Spin conditions in density-matrix bounds: NaN, (6e, 8o)

The bond length is set to 2.25 Å. H is the Coulomb Hamiltonian of 6 electrons in the 8 natural orbitals of a CASSCF/cc-pVDZ solution, averaged equally over ³A₂ and ¹A₂, with 6 inner orbitals (4 a₁, 1 b₁, 1 b₂) kept full. This finite model is defined by its integrals in double precision, and its lower bounds say nothing about the continuum.

Orbitals (C2v labels; main atomic weights; outer means beyond the valence shells):
1 (a₁): N 2sσ
2 (a₁): σ; N 2p 84%, Na 3s 12%
3 (b₁), 4 (b₂): N 2pπ
5 (a₁): partly outer N pσ
6 (b₁), 7 (b₂): outer N pπ
8 (a₁): outer N sσ

The determinant Φ with occupations |22110000⟩ and unpaired spins up lies at −216.2021 hartree. E is H's lowest triplet eigenvalue, in millihartree (mEh) from there, and −E will be called the correlation energy. How much does each way of imposing the spin tighten the lower bound, and can the bounds order the triplet and the singlet of this H?

Energy bounds are rounded outwards (lower ones down, upper ones up). The gaps and percentages that follow come from the printed numbers.

⟨H⟩ is linear in the one- and two-electron density matrices (the moments), so its minimum under conditions that every state obeys is a lower bound, here certified in interval arithmetic. The minimizing moments are called the optimum. With annihilators a, occupations n = a†a and their total N, ⟨B†B⟩ ≥ 0 for any linear combination B of monomials aa (D), a†a† (Q) or a†a (G). For aaa (T1) or a†aa (T2), the three-electron terms cancel in ⟨B†B + BB†⟩ ≥ 0. T2′ is ⟨B†B + CC†⟩ ≥ 0, where C is of type a†aa and B adds single annihilators to it.

Full CI (384 ³A₂ functions) gives a state Ψ with the leading weights |22110000⟩ 0.956, |20112000⟩ 0.011, |21011100⟩ 0.0059, |21101010⟩ 0.0059, |11111001⟩ 0.0044, |21111000⟩ 0.0037 and occupations 1.982, 1.956, 0.990, 0.990, 0.043, 0.012, 0.012, 0.014. Ψ proves E ≤ −77.710 and is numerically exact, so a lower bound's gap to that is its own slack. The lowest singlet (¹A₁, led by |22200000⟩ 0.479, |22020000⟩ 0.479) is at most −17.831, the lowest quintet (⁵A₂, led by |21111000⟩ 0.927, |21110001⟩ 0.037) is at most 271.1 and the lowest septet (⁷B₂, led by |11111100⟩ 0.929, |11110101⟩ 0.048) is at most 1098.7.

With only ⟨X(N − 6)⟩ = 0, for X = 1 or a†a, every spin is admitted. ⟨X(S_z − 1)⟩ = 0 admits every S ≥ 1. ⟨S²⟩ = 2 on spin-averaged moments admits mixtures, such as 2/3 singlet and 1/3 quintet (2/3×0 + 1/3×6 = 2). Those trial states give 2/3×(−17.831) + 1/3×271.1 ≈ 78.5, which is above E, so this mixture does no harm. One can also fix ⟨S²⟩ together with any S_z of the triplet. In the top component, S_z = 1, which is Ψ's and has 4 ↑ and 2 ↓ electrons, ⟨S₋S₊⟩ = 2 − 1×2 = 0, so ⟨XS₊⟩ = 0 as well.

Lower bounds on E, with gaps over the correlation energy (– was not run):
imposed | moments | DQG | DQG+T1 | DQG+T1+T2′ | seconds | ⟨S²⟩ at DQG
no spin | 352 | −103.4 (33%) | −96.90 (25%) | −79.323 (2.1%) | 0.2/0.3/2.1 | 2.10
S², averaged | 352 | −102.3 (32%) | −96.53 (24%) | −78.891 (1.5%) | 0.2/0.3/2.2 | 2.00
S_z = 1 alone | 876 | −87.47 (13%) | −81.77 (5.2%) | – | 0.8/1.5 | 2.05
S², S_z = 0 | 876 | −100.9 (30%) | −94.27 (21%) | – | 0.8/1.4 | 2.00
S², S_z = 1, S₊ | 876 | −86.21 (11%) | −81.60 (5.0%) | −77.942 (0.30%) | 0.8/1.5/18 | 2.00

The top component closes 65% of the averaged DQG gap.

With S_z = 1 alone, the DQG optimum breaks ⟨XS₊⟩ = 0 for X = a†₄↓a₄↑.
term of XS₊ | Ψ | that optimum
a†₁↑a†₄↓a₄↑a₁↓ | 0.000 | 0.000
a†₂↑a†₄↓a₄↑a₂↓ | −0.001 | 0.004
a†₃↑a†₄↓a₄↑a₃↓ | 0.001 | 0.008
n₄↓ − n₄↑n₄↓ | 0.001 | 0.009
a†₄↓a†₅↑a₅↓a₄↑ | −0.001 | −0.001
a†₄↓a†₆↑a₆↓a₄↑ | 0.000 | 0.000
a†₄↓a†₇↑a₇↓a₄↑ | 0.000 | −0.001
a†₄↓a†₈↑a₈↓a₄↑ | 0.000 | 0.000
sum | 0.000 | 0.019

Even in the top component, the DQG optimum violates T1, for example on orbitals 1 [N 2sσ], 3 [N 2pπ] and 6 [outer N pπ]. Take B₁ = a₃↑a₁↓a₁↑ and B₂ = a₆↑a₃↓a₃↑ (braces are anticommutators).
rounded mean of | Ψ | DQG
{B₁†, B₁} = n₁↑n₁↓n₃↑ + (1−n₁↑)(1−n₁↓)(1−n₃↑) = 1 − n₁↑ − n₁↓ − n₃↑ + n₁↑n₁↓ + n₁↑n₃↑ + n₁↓n₃↑ | 0.9762 | 0.9769
{B₂†, B₂} = n₃↑n₃↓n₆↑ + (1−n₃↑)(1−n₃↓)(1−n₆↑) | 0.0015 | 0.0010
{B₁†, B₂} = [n₃↑ + (1−n₃↑)]a†₁↑a†₁↓a₆↑a₃↓ = a†₁↑a†₁↓a₆↑a₃↓ | −0.0281 | −0.0475
In the last column the cross term's size exceeds the Cauchy–Schwarz limit √(0.9769×0.0010) = 0.0313. For B = B₁ + 15B₂, ⟨B†B + BB†⟩ = 0.9769 + 225×0.0010 − 30×0.0475 = −0.2231, against 0.4707 in Ψ. Alone, this 2×2 block gains next to nothing.

There too, the DQG optimum violates T2, for example on orbitals 1 [N 2sσ], 4 [N 2pπ] and 7 [outer N pπ]. Take B₁ = a†₄↓a₄↑a₁↑ and B₂ = a†₁↓a₇↑a₄↑.
rounded mean of | Ψ | DQG
{B₁†, B₁} = n₁↑n₄↑(1−n₄↓) + (1−n₁↑)(1−n₄↑)n₄↓ = n₄↓ + n₁↑n₄↑ − n₁↑n₄↓ − n₄↑n₄↓ | 0.9812 | 0.9388
{B₂†, B₂} = (1−n₁↓)n₄↑n₇↑ + n₁↓(1−n₄↑)(1−n₇↑) | 0.0024 | 0.0010
{B₁†, B₂} = −[n₄↑ + (1−n₄↑)]a†₁↑a†₁↓a₇↑a₄↓ = −a†₁↑a†₁↓a₇↑a₄↓ | 0.0281 | 0.0475
In the last column the cross term's size exceeds the Cauchy–Schwarz limit √(0.9388×0.0010) = 0.0306. For B = B₁ − 14B₂, ⟨B†B + BB†⟩ = 0.9388 + 196×0.0010 − 28×0.0475 = −0.1952, against 0.6648 in Ψ. Alone, this 2×2 block gains next to nothing.

With averaged moments, the DQG optimum violates T1, for example on orbitals 2 [σ] and 5 [partly outer N pσ]. For B = a₅↑a₂↓a₂↑, {B†, B} = n₂↑n₂↓n₅↑ + (1−n₂↑)(1−n₂↓)(1−n₅↑) = 1 − n₂↑ − n₂↓ − n₅↑ + n₂↑n₂↓ + n₂↑n₅↑ + n₂↓n₅↑ has the mean 0.001 in the averaged Ψ, but −0.004 in that optimum.

The singlet is bounded with averaged moments and ⟨S²⟩ = 0. With the top component's bounds and the two trial energies, that encloses its height above the triplet.
conditions | singlet ≥ | at least | at most
DQG | −39.3 | −39.3 − (−77.710) = 38.410 | −17.831 − (−86.21) = 68.379
DQG+T1 | −34.13 | −34.13 − (−77.710) = 43.580 | −17.831 − (−81.60) = 63.769
DQG+T1+T2′ | −18.724 | −18.724 − (−77.710) = 58.986 | −17.831 − (−77.942) = 60.111
DQG proves that the triplet is the lower of the two in these orbitals, and the last rung pins the splitting to a width of 1.125, or 1.9% of the trial energies' difference.